Critical couplings of the tail 1/r⁵ − 1/r⁶ outside a hard core in two dimensions, from Birman–Schwinger traces

In the continuum in two dimensions, H = −∇² − g v(r) (ħ = 1, mass ½), with v(r) = 1/r⁵ − 1/r⁶ outside a hard core at r = 1, where the wavefunction vanishes. Bound states with |m| = 1 appear at couplings g₁ < g₂ < …. Bound the first two from the sums Tₙ = Σⱼ gⱼ⁻ⁿ, then repeat for |m| = 2 and for |m| = 3.

Bounds are rounded outwards (lower ones down, upper ones up). Percentages come from the printed numbers.

At zero energy the decaying radial function is f/r, with f″ − f′/r = −g v f and f(∞) = 1. It fits the core when the Jost function D(g) = f(1) vanishes. In f = Σ(−g)ⁿfₙ, with f₀ = 1, the step from v fₙ to fₙ₊₁ turns r^(−p) into r^(2−p)/((p − 2)p). With D = Σ(−g)ⁿdₙ:

v f₀ = 1/r⁵ − 1/r⁶
f₁ = 1/(15r³) − 1/(24r⁴)
d₁ = 1/15 − 1/24 = 1/40 = 0.025
v f₁ = 1/(15r⁸) − 13/(120r⁹) + 1/(24r¹⁰)
f₂ = 1/(720r⁶) − 13/(7560r⁷) + 1/(1920r⁸)
d₂ = 1/720 − 13/7560 + 1/1920 = 23/120960 ≈ 0.0001901455
v f₂ = 1/(720r¹¹) − 47/(15120r¹²) + 271/(120960r¹³) − 1/(1920r¹⁴)
f₃ = 1/(71280r⁹) − 47/(1814400r¹⁰) + 271/(17297280r¹¹) − 1/(322560r¹²)
d₃ = 1/71280 − 47/1814400 + 271/17297280 − 1/322560 = 479/691891200 ≈ 6.923054×10⁻⁷
d₄ ≈ 1.474219×10⁻⁹, d₅ ≈ 2.057894×10⁻¹², d₆ ≈ 2.027548×10⁻¹⁵

Decimals are shown rounded, and later steps use unrounded values. D is the determinant Π(1 − g/gⱼ) of a positive kernel, so T₁ = d₁, T₂ = d₁T₁ − 2d₂, and so on by Newton's identities:

T₂ = 1/1600 − 23/60480 = 37/151200 ≈ 0.0002447090
T₃ = 37/6048000 − 23/4838400 + 479/230630400 = 31/9009000 ≈ 3.441003×10⁻⁶
T₄ ≈ 8.6025086×10⁻⁸ − 4.6530315×10⁻⁸ + 1.7307634×10⁻⁸ − 5.896874×10⁻⁹ ≈ 5.090553×10⁻⁸
T₅ ≈ 7.611943×10⁻¹⁰, T₆ ≈ 1.141115×10⁻¹¹

Positivity means Tₙ^(−1/n) < g₁ < Tₙ₋₁/Tₙ. By Bonferroni's inequalities, the first zero of D cut off at order n is a lower bound for odd n and an upper one for even n. A validated node count gives 66.64985 < g₁ < 66.64986, and brackets give each printed bound's relative error, from the middle of that interval.

n | Tₙ^(−1/n) | Tₙ₋₁/Tₙ | zero at order n
1 | 40.0 (40%) | none | 40.0 (40%)
2 | 63.9 (4.1%) | 102.2 (53%) | none
3 | 66.23 (0.63%) | 71.2 (6.8%) | 63.7 (4.4%)
4 | 66.574 (0.11%) | 67.60 (1.4%) | 67.01 (0.54%)
5 | 66.634 (0.024%) | 66.88 (0.35%) | 66.626 (0.036%)
6 | 66.6466 (0.0049%) | 66.707 (0.086%) | 66.6510 (0.0017%)

Four traces also define a 2×2 Ritz problem, (T₁ − gT₂)(T₃ − gT₄) = (T₂ − gT₃)², or g² − 698.4073g + 42402.33 = 0. Its roots G₁ ≈ 67.1738 and G₂ ≈ 631.23 give g₁ ≤ 67.18, 1.8 times closer than T₃/T₄, and g₂ ≤ 632. Taking G₂⁻⁴ ≈ 6.30×10⁻¹² out of T₄ raises that trace's bound from 66.5746 to g₁ ≥ 66.5766, which removes 2.7% of its error. Taking G₁⁻² ≈ 0.00022162 out of T₂ gives g₂ ≥ 208, which is 20% below the node count's g₂ ≈ 259.79.

For |m| = 2, the divisor is (p − 2)(p + 2):
v f₀ = 1/r⁵ − 1/r⁶
f₁ = 1/(21r³) − 1/(32r⁴)
d₁ = 1/21 − 1/32 = 11/672 ≈ 0.01636905
v f₁ = 1/(21r⁸) − 53/(672r⁹) + 1/(32r¹⁰)
f₂ = 1/(1260r⁶) − 53/(51744r⁷) + 1/(3072r⁸)
d₂ = 1/1260 − 53/51744 + 1/3072 = 2357/24837120 ≈ 0.00009489828
d₃ ≈ 2.833175×10⁻⁷, d₄ ≈ 5.162458×10⁻¹⁰
T₂ = 121/451584 − 2357/12418560 = 647/8279040 ≈ 0.00007814916
T₃ = 647/505774080 − 2357/1517322240 + 20286221/23867478835200 ≈ 5.757852×10⁻⁷
T₄ ≈ 9.4250553×10⁻⁹ − 7.4162207×10⁻⁹ + 4.6376371×10⁻⁹ − 2.0649832×10⁻⁹ ≈ 4.581489×10⁻⁹
Then g² − 1131.516g + 125147.3 = 0, so 121.55 ≤ g₁ ≤ 124.3 and, from T₂, 273 ≤ g₂ ≤ 1008.

For |m| = 3, the divisor is (p − 2)(p + 4):
v f₀ = 1/r⁵ − 1/r⁶
f₁ = 1/(27r³) − 1/(40r⁴)
d₁ = 1/27 − 1/40 = 13/1080 ≈ 0.01203704
v f₁ = 1/(27r⁸) − 67/(1080r⁹) + 1/(40r¹⁰)
f₂ = 1/(1944r⁶) − 67/(98280r⁷) + 1/(4480r⁸)
d₂ = 1/1944 − 67/98280 + 1/4480 = 113/2021760 ≈ 0.00005589190
d₃ ≈ 1.404404×10⁻⁷, d₄ ≈ 2.224016×10⁻¹⁰
T₂ = 169/1166400 − 113/1010880 = 251/7581600 ≈ 0.00003310647
T₃ = 251/629856000 − 113/167961600 + 401407/952734182400 ≈ 1.470520×10⁻⁷
T₄ ≈ 1.77007093×10⁻⁹ − 1.85038329×10⁻⁹ + 1.69048584×10⁻⁹ − 8.8960627×10⁻¹⁰ ≈ 7.205672×10⁻¹⁰
Then g² − 1705.467g + 302103.6 = 0, so 193.0 ≤ g₁ ≤ 200.8 and, from T₃, 349 ≤ g₂ ≤ 1505.

In these two cases node counts give g₁ ≈ 121.97 and 194.43, and g₂ ≈ 361.06 and 479.93, so g₂/g₁ goes from 3.90 to 2.96 and 2.47. Bargmann's 1/T₁ now falls short of g₁ by 50% and 57%, and T₂^(−1/2) by 7.3% and 11%. Since 200.8 < 208, the first |m| = 3 level binds before the second |m| = 1 level.